Sums of squares for a spin-½ chain with XIZ, ZIX, XX and Z terms

Each site n ∈ ℤ has a spin ½, with Pauli matrices Xₙ, Yₙ, Zₙ, and

H = Σₙ [XₙZₙ₊₂ + ZₙXₙ₊₂ − 2 XₙXₙ₊₁ − 0.75 Zₙ].

Bound the ground-state energy per site, e, by writing H as a constant plus squares.

Bounds are rounded outwards (lower ones down, upper ones up), but values after ≈ are rounded to the nearest. Gaps come from the printed numbers, unless stated otherwise.

Term by term, e ≥ −4.75. Anticommuting terms do better: (X₁Z₃ − 0.75Z₁)² = 1.5625 and (Z₁X₃ − 2X₁X₂)² = 5, so e ≥ −1.25 − √5 ≥ −3.487.

A square A†A has a nonnegative mean, and a Pauli string's lies in [−1, 1]. Write ≃ for equality once summed over translates.
A = 9 + 2iY₂ + 2X₃ − 2Z₃ − 4X₂X₃ − 2X₃X₄ + 4X₁Z₃ has A†A = 129 − 16X₁ − 16X₂ + 36X₃ − 36Z₃ − 8X₄ − 72X₂X₃ + 16Z₂X₃ − 36X₃X₄ + 72X₁Z₃ + 16X₂X₄ ≃ 129 − 4X₁ − 36Z₁ − 108X₁X₂ + 16Z₁X₂ + 16X₁X₃ + 72X₁Z₃.
B = 9 − 3iY₁ + 2X₃ − 3Z₃ − 3X₂X₃ + 5Z₁X₃ + 3Z₃X₅ has B†B = 146 + 20Z₁ − 12X₂ + 36X₃ − 54Z₃ − 18X₅ − 30Z₁X₂ − 54X₂X₃ − 30X₁X₃ + 90Z₁X₃ + 54Z₃X₅ ≃ 146 + 6X₁ − 34Z₁ − 54X₁X₂ − 30Z₁X₂ − 30X₁X₃ + 144Z₁X₃.
The summand of H is then ≃ (1/72) A†A + (1/144) B†B − 101/36 + (1/72) X₁ − (1/72) Z₁ − (1/8) X₁X₂ − (1/72) Z₁X₂ − (1/72) X₁X₃, so e ≥ −215/72 ≈ −2.9861, after subtracting the sizes of the leftover strings.

Matrix-product states of bond dimension χ give e ≤ −2.778 (χ = 2), −2.80224 (χ = 4) and −2.80226 (χ = 8 to 32). From its unrounded means, the best has ⟨A†A⟩ = 5.2 and ⟨B†B⟩ = 6.4. With their weights these contribute 0.072 + 0.044 = 0.116 to its excess of about 0.184 over −215/72, and the leftover strings the rest. The best product state found has −2.74161, which puts the correlation energy at about 0.06065. Gaps to −2.80226 below are fractions of that.

A semidefinite program finds the best squares built from all strings, of limited length, in a window of sites, with leftover terms of H bounded by their size:

most factors | most sites spanned | window | strings | e ≥ | gap | time
1 | 1 | 4 | 13 | −3.360 | 920% | 0.02 s
1 | 1 | 12 | 37 | −3.349 | 901% | 0.03 s
2 | 2 | 4 | 40 | −2.890 | 145% | 0.03 s
2 | 2 | 10 | 112 | −2.825 | 37% | 0.4 s
2 | 3 | 6 | 100 | −2.8063 | 6.7% | 0.3 s
3 | 3 | 4 | 112 | −2.890 | 145% | 0.2 s
3 | 3 | 6 | 208 | −2.8058 | 5.8% | 3 s
2 | 3 | 10 | 184 | −2.80263 | 0.61% | 3 s

So −2.80263 ≤ e ≤ −2.80226. The lower bound comes from the row (2, 3, 10), by a separate certificate that is not printed. The row (2, 3, 6) falls from −2.8063 to −2.8068 when the squares may not use Zₙ anywhere, −2.8068 without Yₙ, −2.8068 without Xₙ, −2.8066 without XₙXₙ₊₂, −2.8065 without YₙXₙ₊₂, −2.8065 without XₙYₙ₊₂ and −2.8065 without XₙYₙ₊₁. Dropping the identity alone widens its unrounded gap by under 2%. Other strings, which it uses no more than these, were not tested.

uncertified mean | best row's optimum | trial state
XₙZₙ₊₂ | −0.484 | −0.484
ZₙXₙ₊₂ | −0.484 | −0.484
XₙXₙ₊₁ | 0.726 | 0.726
Zₙ | 0.510 | 0.510
Xₙ | −0.840 | −0.841
ZₙXₙ₊₁ | −0.406 | −0.406
XₙXₙ₊₂ | 0.683 | 0.684